Effective mass along ∇x from the ground state's density, in a body-centred cubic lattice with space group Ia3̄d

In the infinite continuum, H = −∇² + (∇²√ρ)/√ρ has ground state √ρ, where

ρ = 1 + 0.4 C₁
C₁ = cos 3x sin 3y sin 2z + cyclic

For small k along ∇x the lowest band is φ|k|². Bound φ = m/m*, which is also a mean-field condensate's superfluid fraction at this density. “+ cyclic” adds the two images, under x → y → z → x, of all the terms before it in its sum.

Bounds are rounded outwards (lower ones down, upper ones up). Percentages come from the printed numbers.

For periodic u, the state √ρ exp(iκ(x + u)) has energy κ²J, where J = ⟨ρ|∇(x + u)|²⟩ is a mean over the cell. The best u is exact to order κ², so φ = min J. Subdividing the cell proves 0.39 ≤ ρ ≤ 1.54, so φ ≥ 0.39. By Cauchy–Schwarz, any conserved current also gives a lower bound. A uniform one gives φ ≥ 1/⟨1/ρ⟩ ≥ 0.92, and straight streamlines (Leggett) the mean of each line's harmonic mean, φ ≥ 0.92. At fixed x, ρ averages to 1, so no u(x) improves on φ ≤ 1.

Any u has a residual r = ∇·ρ∇(x + u), and correcting it would lower J by exactly ⟨r (−∇·ρ∇)⁻¹ r⟩. Replacing ρ there by its extremes puts the minimum between J − R/0.39 and J − R/1.54, where R = ⟨r (−∇²)⁻¹ r⟩. These 15 waves are needed, with −∇²f = tf:

wave | t | mean square
f₁ = sin 3x sin 3y sin 2z − cos 3x sin 2y cos 3z | 22 | 1/4
f₂ = cos 2x cos 3y sin 3z | 22 | 1/8
f₃ = sin 4x | 16 | 1/2
f₄ = cos 6x cos y sin z | 38 | 1/8
f₅ = cos x sin 6y cos z − sin x sin y sin 6z | 38 | 1/4
f₆ = sin 6x cos 4y − sin 6x cos 4z | 52 | 1/2
f₇ = sin 4x cos 6y − sin 4x cos 6z | 52 | 1/2
f₈ = cos 6x cos 5y sin z + cos 6x cos y sin 5z | 62 | 1/4
f₉ = cos 5x sin 6y cos z − sin 5x sin y sin 6z | 62 | 1/4
f₁₀ = cos x sin 6y cos 5z − sin x sin 5y sin 6z | 62 | 1/4
f₁₁ = sin 6x cos 6y + sin 6x cos 6z | 72 | 1/2
f₁₂ = cos 6x cos 5y sin 5z | 86 | 1/8
f₁₃ = cos 5x sin 6y cos 5z − sin 5x sin 5y sin 6z | 86 | 1/4
f₁₄ = sin 6x cos 6y cos 4z + sin 6x cos 4y cos 6z | 88 | 1/4
f₁₅ = sin 4x cos 6y cos 6z | 88 | 1/8

∇x·∇C₁ = −3 f₁ + 2 f₂. So u = 0 has r = −1.2 f₁ + 0.8 f₂ and R = 1.2²×(1/4)/22 + 0.8²×(1/8)/22 ≈ 0.02000, giving 0.948 ≤ φ ≤ 0.988. Next vary u in f₁ and f₂.

−∇·(C₁∇f₁) = (19/4) f₄ + (19/8) f₅ + (13/4) f₆ − (31/4) f₈ − (31/8) f₉ − (31/8) f₁₀ − (9/2) f₁₁ + (43/4) f₁₂ + (43/8) f₁₃ + (11/2) f₁₄
−∇·(C₁∇f₂) = f₃ + (19/8) f₅ + (13/4) f₇ + (31/8) f₉ − (31/8) f₁₀ − (43/8) f₁₃ − (11/2) f₁₅

With coefficients c₁ and c₂, J = 1 + 0.6 c₁ − 0.2 c₂ + 5.5 c₁² + 2.75 c₂². Near its minimum, u = −0.055 f₁ + 0.036 f₂ has J ≈ 0.98000 and
r = 0.01 f₁ + 0.008 f₂ − 0.0144 f₃ + 0.1045 f₄ + 0.01805 f₅ + 0.0715 f₆ − 0.0468 f₇ − 0.1705 f₈ − 0.14105 f₉ − 0.02945 f₁₀ − 0.099 f₁₁ + 0.2365 f₁₂ + 0.19565 f₁₃ + 0.121 f₁₄ + 0.0792 f₁₅.
Then R ≈ 0.000628 (its largest parts being 19% from f₈, 18% from f₁₃ and 13% from f₁₂), so 0.9783 ≤ φ ≤ 0.9796. The best u has the symmetry of ∇x·∇ρ, and all such waves up to a cutoff give:

symmetrized waves in u | J ≤ | φ ≥ | φ ≤ | width/(1 − φ) | time
13 with t ≤ 22 | 0.9800 | 0.9784 | 0.9796 | 5.8% | 2 ms
31 with t ≤ 38 | 0.9800 | 0.9784 | 0.9796 | 5.8% | 1 ms
70 with t ≤ 66 | 0.97969 | 0.97883 | 0.97947 | 3.1% | 2 ms
158 with t ≤ 114 | 0.979349 | 0.979289 | 0.979334 | 0.22% | 4 ms
353 with t ≤ 194 | 0.9793246 | 0.9793207 | 0.9793236 | 0.014% | 12 ms

So 1.0211129 ≤ m*/m ≤ 1.0211160. Second order in ρ − 1 gives 1 − 0.02000, which is provably too high, by about 3.3% of 1 − φ.

Changing the modulation gives:

ρ | second order | certified φ
1 + 0.2 C₁ | 0.9950 | [0.9949, 0.9950]